The scattering parameter of the potential (e^(−r) − e^(−2r))/r in four dimensions, ℓ = 0, bounded by its Born series

In the continuum in four dimensions, H = −∇² + g v(r) (ħ = 1, mass ½), with v(r) = (e^(−r) − e^(−2r))/r. At zero energy and ℓ = 0 the radial function R approaches 1 − a/r². How tightly do N Born terms confine a at g = 25 and g = −7.1, and what changes with ℓ = 1?

Bounds are rounded outwards (lower ones down, upper ones up), as is the limit on the eigenvalues x, but coefficients in formulas go to the nearest. Percentages, except shares of μ, come from the printed numbers.

In the Born series a = m₀g − m₁g² + m₂g³ − …, each order inserts v and the zero-energy Green function 1/(2 max(r, s)²) once more. Piecewise Taylor polynomials enclose these nested integrals in 0.4 s:

m₀ = ∫ r³ v dr/2 = 7/8 = 0.875
m₁ ≈ 0.07725694, m₂ ≈ 0.009156031, m₃ ≈ 0.001156531, m₄ ≈ 0.0001486835, m₅ ≈ 0.00001921735, m₆ ≈ 2.488061×10⁻⁶

These are moments of a positive measure μ on the eigenvalues x of the Birman–Schwinger kernel K = √v (−∇²)⁻¹ √v, and a = ∫ g dμ/(1 + gx). Here Tr K = 1/4 = 0.25 and Tr K³ ≈ 0.0022644, which exceeds each x³, so 0 < x < 1/7.6. For g > −7.6, Jensen's inequality for dμ shows that 0.875000g/(1 + 0.0882937g) is below a for repulsion and above it for attraction. For x dμ it gives a ≤ 0.875000g − 0.0772569g²/(1 + 0.118514g). For (1 − 7.6x)dμ, whose mean is (m₁ − 7.6m₂)/(m₀ − 7.6m₁) ≈ 0.0266499, it gives a ≥ 0.360955g/(1 + 0.0266499g) + 0.514045g/(1 + 5g/38). With m₀m₂ − m₁² ≈ 0.0020429, m₀m₃ − m₁m₂ ≈ 0.00030460 and m₁m₃ − m₂² ≈ 5.5172×10⁻⁶, the two-point Gauss rule sharpens the first formula to (0.875000g + 0.0532068g²)/(1 + 0.149101g + 0.00270067g²). Decimals are shown rounded, while these formulas, the Born sums and the bounds use unrounded ones. The tables use such rules for N moments, fixing nodes at the ends of the range as needed (Radau, Lobatto), and gaps are relative to a as found by direct integration.

At g = 25 the series diverges, its radius being below m₀/m₁ ≈ 11.33:
N | Born sum | lower | upper | gap
1 | 21.88 | 5.09 | 21.9 | 192%
2 | −26.41 | 6.82 | 10.62 | 43%
3 | 116.7 | 8.41 | 9.70 | 15%
4 | −335.1 | 8.59 | 8.95 | 4.1%
5 | 1117 | 8.669 | 8.784 | 1.3%
6 | −3575 | 8.7398 | 8.770 | 0.35%
7 | 11610 | 8.7414 | 8.74551 | 0.047%
Direct integration (uncertified) gives 8.74472, so the upper bound has 57% of the slack at N = 4.

At g = −7.1 the sector has no bound state, since 7.1 < 7.6:
N | Born sum | lower | upper | gap
1 | −6.212 | −94.5 | −6.2 | 178%
2 | −10.11 | −65.5 | −16.6 | 98%
3 | −13.38 | −58.7 | −30.7 | 56%
4 | −16.32 | −57.2 | −45.5 | 24%
5 | −19.01 | −55.7 | −49.17 | 13%
6 | −21.47 | −52.9 | −49.699 | 6.4%
7 | −23.73 | −50.17 | −49.7352 | 0.87%
Direct integration (uncertified) gives −49.7377, so the four-term sum misses by 67% and the Gauss rule by 8.5%.

With ℓ = 1, R approaches r − a/r³:
m₀ = ∫ r⁵ v dr/4 = 93/16 = 5.8125
m₁ ≈ 0.07669633, m₂ ≈ 0.002268190, m₃ ≈ 0.00008443501
Now Tr K = 1/8 = 0.125 and Tr K² ≈ 0.0026843, so 0 < x < 1/19.3. For g > −19.3, 5.07682g/(1 + 0.00759886g) + 0.735683g/(1 + 10g/193) ≤ a ≤ 5.81250g − 0.0766963g²/(1 + 0.0295736g). At g = 25 that is 114.6 ≤ a ≤ 117.8, around the integrated 116.24, a gap of 2.8% instead of 15%. The Gauss rule (5.81250g + 0.175511g²)/(1 + 0.0433905g + 0.000182314g²) gives a ≥ 115.98. Numerically, the largest x is 1/23.00 instead of 1/7.718, and its share of μ 16% instead of 60%.